Casimir bounds for Cr₇V as a cubane with a dangling site on each vertex

Site 1 is V⁴⁺ (s = 1/2); sites 2…8 are Cr³⁺ (s = 3/2). H = Σ J Sᵢ·Sⱼ over 10 bonds (model values, cm⁻¹):
J = 30 on 1–5
J = 20 on 1–2, 1–3, 1–4
J = 12 on 2–6, 3–7, 4–8
J = 10 on 2–3, 2–4, 3–4
Bound E₀, the lowest of its 32,768 energies, by splitting H into solvable pieces.

Bounds are rounded outwards (lower ones down, upper ones up). Gaps, the slack and its shares come from the printed numbers.

If H is a sum of pieces, E₀ is at least the sum of their lowest eigenvalues. S(A) sums the spins on the sites A, so S(A)² = Σ s(s+1) + 2Σ Sᵢ·Sⱼ. Two such spins of sizes a and b, coupled to c (written a ⊗ b → c), have S(A)·S(B) = [c(c+1) − a(a+1) − b(b+1)]/2. Images are under the 6 symmetries generated by (3 4)(7 8) and (2 3)(6 7).

Minimizing each bond, E₀ ≥ −3×20×(1/2)×(3/2 + 1) − 30×(1/2)×(3/2 + 1) − 3×10×(3/2)×(3/2 + 1) − 3×12×(3/2)×(3/2 + 1) = −360. That would need S₂·S(1,3,4,6) = −1.25 − 3×3.75 = −12.5, below its minimum −9.

A star is a site with some of its neighbours. A linear program shares the couplings among stars:
  10 S₁·S(2,3,5) ≥ −10×(1/2)×(9/2 + 1) = −27.5; likewise S₁·S(2,4,5) and S₁·S(3,4,5)
  5 S₂·S(3,4,6) ≥ −5×(3/2)×(9/2 + 1) = −41.25; likewise S₃·S(2,4,7) and S₄·S(2,3,8)
  7 S₂·S₆ ≥ −7×(3/2)×(3/2 + 1) = −26.25; likewise S₃·S₇ and S₄·S₈
Pairs in several pieces get their full J: 2×10 = 20 on 1–2; 3×10 = 30 on 1–5; 2×5 = 10 on 2–3; 7 + 5 = 12 on 2–6 (and pairs equivalent by symmetry). So E₀ ≥ −3×27.5 − 3×41.25 − 3×26.25 = −285. No weights do better: ⟨Sᵢ·Sⱼ⟩ = −0.75 on 1–2, 1–3, 1–4; −1.25 on 1–5; −2.25 on 2–3, 2–4, 3–4; −3.75 on 2–6, 3–7, 4–8 obeys all such inequalities at this energy. But it makes S(1,2,3,4)² = 12 + 2×(−3×0.75 − 3×2.25) = −6, below its minimum 0.

Adding triangles and tetrahedra:
  5 S(1,2,3,4)² ≥ 0
  10 S₁·S(2,5) ≥ −10×(1/2)×(3 + 1) = −20; likewise S₁·S(3,5) and S₁·S(4,5)
  12 S₂·S₆ ≥ −12×(3/2)×(3/2 + 1) = −45; likewise S₃·S₇ and S₄·S₈
Pairs in several pieces get their full J: 2×10 = 20 on 1–2; 3×10 = 30 on 1–5 (and pairs equivalent by symmetry). Subtract the squares' s(s+1) terms, 5×0.75 + 15×3.75 = 60. So E₀ ≥ −3×20 − 3×45 − 60 = −255. Bicliques such as S(1,2)·S(3,4) gain nothing.

S(A)², S(B)² and S(A)·S(B) commute, so mixed pieces are solvable too, bonded or not:
  −0.2 S(1,5)·S(2,3,6,7) + 2.4 S(1,5)² + 0.1 S(2,3,6,7)² is least at 1 ⊗ 1 → 2: −0.2×1 + 2.4×2 + 0.1×2 = 4.8 [3 images]
  15.6 S₁·S(2,3,4,5) + 1.1 S(2,3,4,5)² is least at 1/2 ⊗ 3 → 5/2: 15.6×(−2) + 1.1×12 = −18
  3.2 S₂·S(1,3,4,6) + 0.6 S(1,3,4,6)² is least at 3/2 ⊗ 4 → 5/2: 3.2×(−7.5) + 0.6×20 = −12 [3 images]
  −0.4 S(2,6)·S(1,5,7) + 2.1 S(2,6)² is least at 0 ⊗ 7/2 → 7/2: −0.4×0 + 2.1×0 = 0 [6 images]
  −S₂·S(5,7,8) + 0.3 S(5,7,8)² is least at 3/2 ⊗ 5/2 → 4: −3.75 + 0.3×8.75 = −1.125 [3 images]
Pairs in several pieces get their full J: 15.6 + 3.2 + 2×1.2 − 2×0.2 − 2×0.4 = 20 on 1–2; 15.6 + 3×4.8 = 30 on 1–5; 1.2 − 2×0.2 − 2×0.4 = 0 on 1–6; 2×3.2 + 2.2 + 1.2 + 0.2 = 10 on 2–3; 2.2 − 2×0.2 − 2×0.4 − 1 = 0 on 2–5; 2×4.2 + 3.2 + 2×0.2 = 12 on 2–6; 1.2 + 0.2 − 0.4 − 1 = 0 on 2–7; 2×0.6 − 2×0.2 − 2×0.4 = 0 on 5–6; 0.6 + 0.2 − 2×0.4 = 0 on 6–7 (and pairs equivalent by symmetry). Subtract the squares' s(s+1) terms, 9×0.75 + 46.1×3.75 = 179.625. So E₀ ≥ 3×4.8 − 18 − 3×12 − 3×1.125 − 179.625 = −222.6.

Any state's mean energy bounds E₀ from above. A collinear state with 3, 4, 5, 6 down frustrates 1–2, 3–4 and gives −3×27 − 3×22.5 − 2×15 + 15 + 22.5 = −141. In a coupled state Sᵢ acts as gᵢS(A) (projection theorem), with g = 1 at first. Joining A to B adds the energy K times the product S(A)·S(B), where K = Σ J gᵢgⱼ over the bonds between them:
  Align S(1,7) to 2: g = 1/4 for s = 1/2 and 3/4 for s = 3/2.
  Align S(2,8) to 3: g = 1/2.
  Align S(3,5) to 3: g = 1/2.
  Align S(4,6) to 3: g = 1/2.
  S(2,8) with S(4,6), 3 ⊗ 3 → 0: product (0 − 12 − 12)/2 = −12, K = 10×(1/2)×(1/2) + 2×12×(1/2)×(1/2) = 8.5, energy −102.
  S(1,7) with S(3,5), 2 ⊗ 3 → 1: product (2 − 6 − 12)/2 = −8, K = 20×(1/4)×(1/2) + 30×(1/4)×(1/2) + 12×(1/2)×(3/4) = 10.75, energy −86.
So E₀ ≤ −102 − 86 = −188, with S = 1 carried by S(1,3,5,7).

method | certified E₀ | relative gap to −204.59
10 bonds | ≥ −360.00 | 76%
+ 44 stars | ≥ −285.00 | 39%
+ 5 triangles and tetrahedra | ≥ −255.00 | 25%
+ 3 bicliques | ≥ −255.00 | 25%
16 pieces as above | ≥ −222.60 | 8.8%
best mixed pieces found (<0.1 s) | ≥ −222.58 | 8.8%
SDP, ⟨O†O⟩ ≥ 0 for O linear in the spins (9 moments, <0.1 s) | ≥ −256.57 | 25%
SDP, O quadratic (91 moments, <0.1 s) | ≥ −207.10 | 1.2%
collinear | ≤ −141.00 | 31%
coupled | ≤ −188.00 | 8.1%
diagonalization (blocks ≤ 826, 0.6 s) | −204.60 to −204.59 | 0

Uncertified ⟨Sᵢ·Sⱼ⟩, averaged over images, in the ground state (coupled state in brackets): −0.23 (−0.33) on 1–2, −1.15 (−1.00) on 1–5, −1.04 (−1.00) on 2–3, −3.47 (−3.00) on 2–6. The last split's slack, −204.59 + 222.6 = 18.01, divides among its pieces by how far their means in that state (from unrounded correlations) exceed their minima:
piece | mean | minimum | share with images
−0.4 S(2,6)·S(1,5,7) + 2.1 S(2,6)² | 1.24 | 0 | 41%
3.2 S₂·S(1,3,4,6) + 0.6 S(1,3,4,6)² | −10.67 | −12 | 22%
−S₂·S(5,7,8) + 0.3 S(5,7,8)² | −0.26 | −1.125 | 14%
15.6 S₁·S(2,3,4,5) + 1.1 S(2,3,4,5)² | −15.7 | −18 | 13%
−0.2 S(1,5)·S(2,3,6,7) + 2.4 S(1,5)² + 0.1 S(2,3,6,7)² | 5.37 | 4.8 | 9%
Rounding makes the shares total 99%.

Diagonalization finds S = 1 for the ground state. It puts other total spins, led by 2, above −196.56, so at least 8.03 cm⁻¹ higher.